Moment hierarchy for the spin-1/2 Heisenberg model on the stacked honeycomb lattice, J = (0.5, 1)

Spins 1/2 sit on the infinite stacked honeycomb lattice (identical layers directly above each other). Its 3D cell has two sites (A1, A2), and A2(−1,0,0) is A2 shifted by (−1,0,0) cells. Each cell's five bonds form two symmetry classes:
class 1, J₁ = 0.5: A1–A2, A1–A2(−1,0,0), A1–A2(0,−1,0) (in a layer, making sheets)
class 2, J₂ = 1: A1–A1(0,0,1), A2–A2(0,0,1) (between layers, making chains)
H = Σ J Sᵢ·Sⱼ counts each bond once, with ħ = 1. Bound the ground-state energy per site, e.

Bounds and proved ranges are rounded outwards (lower ends down, upper ends up), and a tiny safety margin can shift even round values. Gaps and percentages come from the printed numbers.

Let c₁, c₂ be the means of ⟨S·S⟩ over each class. Then e = 0.75 c₁ + c₂. Squares give a first bound. Their four-spin terms cancel by S×S = iS, and an unbonded pair is given its extreme S·S.
Let S be A1's spin, and L₁ the sum over A2, A2(−1,0,0), A2(0,−1,0) and L₂ the sum over A1(0,0,1), A1(0,0,−1). For U = −2.48 S − 0.22 L₁ − 0.5 L₂ + iS×(0.44 L₁ + L₂) and V = 1.24 + S·(0.44 L₁ + L₂),
  0 ≤ U†·U + V² = 6.1504 + 3.9776 S·L₁ + 7.92 S·L₂ + 0.1936 L₁² + 0.88 L₁·L₂ + L₂².
On average S·L₁ = 3c₁, S·L₂ = 2c₂, L₁² ≤ 3.75, L₁·L₂ ≤ 1.5 and L₂² ≤ 2, so 11.9328 c₁ + 15.84 c₂ ≥ −10.1964.
Multiplying by 0.06285 gives e ≥ −0.64085 + R, with the remainder R = 0.00003 c₁ + 0.00446 c₂ (rounded away from zero). Since c₁ ≥ −3/4 and c₂ ≥ −3/4, R ≥ −0.00337. So e ≥ −0.6443.

Any state bounds e from above. These repeat a unit along the given cell vectors, perhaps with commuting or disjoint gates on top, so that interval arithmetic can evaluate them on the infinite lattice.
optimized unit | repeated by | e ≤
four unentangled spins | (1,0,0) (0,1,0) (0,0,2) | −0.4375 + 10⁻⁶
four spins with 10 commuting gates exp(−iθSᶻSᶻ), one a bond, in local axes | (1,0,0) (0,1,0) (0,0,2) | −0.5501
one 16-site cluster | (1,0,2) (1,0,−2) (1,−2,0) | −0.5255
one 16-site cluster joined by four 4-site gates | (1,0,2) (1,0,−2) (1,−2,0) | −0.5578

The matrix ⟨P†Q⟩ over any list of operators is positive semidefinite in every state. A ground state averaged over symmetries keeps its energy, so entries can be equated under translations and 24 point operations, and many vanish or coincide by spin symmetries and time reversal. Optimizing over the remaining entries, or moments, is a semidefinite program, whose dual certificate is verified in interval arithmetic. The list is centred on A1, with 1 included, and reach is the sum of an operator's sites' distances from the centre, in bonds. For example, with A1, A2, A1(0,0,1) as sites 0 to 2, the matrix's real part, summed over components, includes
P \ Q | S₀ | S₁ | S₂ | iS₀×S₁ | iS₀×S₂
S₀ | 3/4 | c₁ | c₂ | −c₁ | −c₂
S₁ | c₁ | 3/4 | ⟨S₁·S₂⟩ | c₁ | 0
S₂ | c₂ | ⟨S₁·S₂⟩ | 3/4 | 0 | c₂
iS₀×S₁ | −c₁ | c₁ | 0 | 3/8 − (1/2)c₁ | (1/2)⟨S₁·S₂⟩
iS₀×S₂ | −c₂ | 0 | c₂ | (1/2)⟨S₁·S₂⟩ | 3/8 − (1/2)c₂

rung | operators added (how many) | moments | e ≥ | relative gap to −0.5578 | uncertified c₁, c₂ | seconds
1 | Sᵢ to reach 1 (6) | 5 | −1.3126 | 135% | −0.75, −0.75 | <0.1
2 | Sᵢ to reach 4 (99) | 74 | −1.3126 | 135% | −0.75, −0.75 | 0.1
3 | Sᵢ·Sⱼ on bonds to reach 7 (170) | 267 | −0.8508 | 53% | −0.48, −0.49 | 0.7
4 | Sᵢ×Sⱼ on bonds to reach 5 (75) | 432 | −0.5970 | 7.0% | −0.26, −0.40 | 1
5 | rank-2 SᵢSⱼ on bonds to reach 5 (75) | 432 | −0.5970 | 7.0% | −0.26, −0.40 | 1
6 | products of spins two steps apart to reach 2 (72) | 823 | −0.5888 | 5.6% | −0.25, −0.40 | 3
7 | three-spin products to reach 2 (40) | 1015 | −0.5873 | 5.3% | −0.25, −0.40 | 3
8 | Sᵢ to reach 5 (176); Sᵢ·Sⱼ on bonds to reach 9 (325); Sᵢ×Sⱼ on bonds to reach 7 (170); rank-2 SᵢSⱼ on bonds to reach 9 (325); three-spin products to reach 4 (144) | 3074 | −0.5820 | 4.3% | −0.25, −0.39 | 43
Rank 2 is the symmetric traceless part of the tensor product, and pairs two steps apart get all three products. Three-spin products live on connected triples, as Sᵢ(Sⱼ·Sₖ) and Sᵢ·(Sⱼ×Sₖ). The levels of a three-arm star require 3c₁ ≥ −1.25, but rungs 1, 2 and 3 have −2.25, −2.25 and −1.44. Rung 4 has −0.78.

Starting from rung 7's −0.5873, each group of operators is either dropped or extended by one shell, and the extensions' gains were used to choose rung 8:
operators | e ≥ if dropped | next reach (how many) | moments | e ≥ if extended
Sᵢ | −0.6034 | 5 (176) | 1300 | −0.5860
Sᵢ·Sⱼ on bonds | −0.5874 | 9 (325) | 1340 | −0.5873
Sᵢ×Sⱼ on bonds | −0.5995 | 7 (170) | 1426 | −0.5850
rank-2 SᵢSⱼ on bonds | −0.5873 | 7 (170) | 1426 | −0.5873
products of spins two steps apart | −0.5922 | 4 (321) | 1917 | −0.5861
three-spin products | −0.5888 | 3 (120) | 1178 | −0.5851
Dropping Sᵢ costs most, 0.0161 or 55% of that rung's gap. Adding Sᵢ·Sⱼ on bonds gained 0.4618 at first, but only 0.0001 of that is lost by dropping them now.

Rung 8 raises the −0.6443 worked out above to −0.5820, with a separate certificate that isn't printed. So −0.5820 ≤ e ≤ −0.5578, which is 0.1203 to 0.1445 below the unentangled state's −0.4375. Quantum Monte Carlo on 864 sites at temperature 1/40 gives an uncertified −0.5669 ± 0.0001, 62% of the way from the lower bound to the upper. Minimizing and maximizing a mean under rung 7 and e ≤ −0.5578 bounds it too.
symmetry-averaged mean | rung 8, uncertified | best trial state | proved range
c₁ | −0.253 | −0.240 | −0.332 to −0.146
c₂ | −0.393 | −0.378 | −0.448 to −0.309
S·S on A1–A2(0,0,1) (2 steps) | 0.193 | not run | 0.114 to 0.239
S·S on A1–A1(1,0,0) (2 steps) | 0.165 | not run | 0.009 to 0.234
S·S on A1–A2(1,−1,0) (3 steps) | −0.164 | not run | −0.300 to 0.086
S·S on A1–A1(1,0,1) (3 steps) | −0.168 | not run | −0.258 to −0.004
S·S on A1–A2(1,−1,1) (4 steps) | 0.163 | not run | not run

At other values of the spin S, rung 7 and a state with commuting gates, its repeating unit and angles chosen afresh for each row, give these bounds, beside the rung's uncertified means, all divided by S²:
S | e/S² ≥ | e/S² ≤ | relative gap | c₁ | c₂ | S·S on A1–A2(0,0,1)
1 | −2.0245 | −1.9599 | 3.3% | −1.03 | −1.25 | 0.90
3/2 | −1.9266 | −1.8868 | 2.1% | −1.02 | −1.16 | 0.93
2 | −1.8800 | −1.8515 | 1.5% | −1.02 | −1.12 | 0.95
5/2 | −1.8528 | −1.8306 | 1.2% | −1.02 | −1.09 | 0.96
3 | −1.8350 | −1.8169 | 1.0% | −1.01 | −1.08 | 0.97